Sums of squares for a spin-½ chain of period two with YYX, ZZ and Z terms

Each cell n ∈ ℤ has two spins ½, with Pauli matrices (Xₙ, Yₙ, Zₙ) and (X′ₙ, Y′ₙ, Z′ₙ), and

H = Σₙ [YₙY′ₙXₙ₊₁ − Z′ₙZₙ₊₁ − Zₙ].

Bound the ground-state energy per cell, e, by writing H as a constant plus squares.

Bounds are rounded outwards (lower ones down, upper ones up), but values after ≈ are rounded to the nearest. Gaps come from the printed numbers.

Term by term, e ≥ −3. Anticommuting terms do better, with a term shared among its translates where that helps: (0.5Y₁Y′₁X₂ + 0.5Y₂Y′₂X₃ − Z₂)² = 1.5, which leaves −Z′₁Z₂, so e ≥ −√1.5 − 1 ≥ −2.225.

A square A†A has a nonnegative mean, and a Pauli string's lies in [−1, 1]. Write ≃ for equality once summed over translates.
A = 3 − 3Z′₁Z₂ + Y₂Y′₂X₃ has A†A = 19 − 18Z′₁Z₂ + 6Y₂Y′₂X₃ ≃ 19 − 18Z′₁Z₂ + 6Y₁Y′₁X₂.
B = 10 − 9Z₂ + 3Y₁Y′₁X₂ + 3Y₂Y′₂X₃ has B†B = 199 − 180Z₂ + 60Y₁Y′₁X₂ + 60Y₂Y′₂X₃ ≃ 199 − 180Z₁ + 120Y₁Y′₁X₂.
The summand of H is then ≃ (1/18) A†A + (1/180) B†B − 389/180, so e ≥ −389/180 ≈ −2.1611.

Matrix-product states of bond dimension χ give e ≤ −2.154779 (χ = 2) and −2.154829 (χ = 4 to 32). From its unrounded means, the best has ⟨A†A⟩ = 0.0712 and ⟨B†B⟩ = 0.418. With their weights these contribute 0.00396 + 0.00232 = 0.00628, which up to rounding is its excess over −389/180. The best product state found has −2.000000, which puts the correlation energy at about 0.154829. Gaps to −2.154829 below are fractions of that.

A semidefinite program finds the best squares built from all strings, of limited length, in a window of sites (ordered 1, 1′, 2, …), with leftover terms of H bounded by their size:

most factors | most sites spanned | window | strings | e ≥ | gap | time
1 | 1 | 4 | 13 | −3 | 546% | 0.02 s
1 | 1 | 12 | 37 | −3 | 546% | 0.03 s
2 | 2 | 4 | 40 | −2.334 | 116% | 0.03 s
2 | 2 | 10 | 112 | −2.1571 | 1.5% | 0.06 s
2 | 3 | 6 | 100 | −2.15568 | 0.55% | 0.07 s
3 | 3 | 4 | 112 | −2.334 | 116% | 0.04 s
3 | 3 | 6 | 208 | −2.15494 | 0.072% | 0.1 s
2 | 3 | 10 | 184 | −2.15568 | 0.55% | 0.08 s
3 | 3 | 8 | 304 | −2.154839 | 0.0065% | 0.2 s
3 | 3 | 12 | 496 | −2.154833 | 0.0026% | 0.5 s

So −2.154833 ≤ e ≤ −2.154829. The lower bound comes from the row (3, 3, 12), by a separate certificate that is not printed.

uncertified mean | best row's optimum | trial state
YₙY′ₙXₙ₊₁ | −0.289 | −0.289
Z′ₙZₙ₊₁ | 0.955 | 0.955
Zₙ | 0.910 | 0.910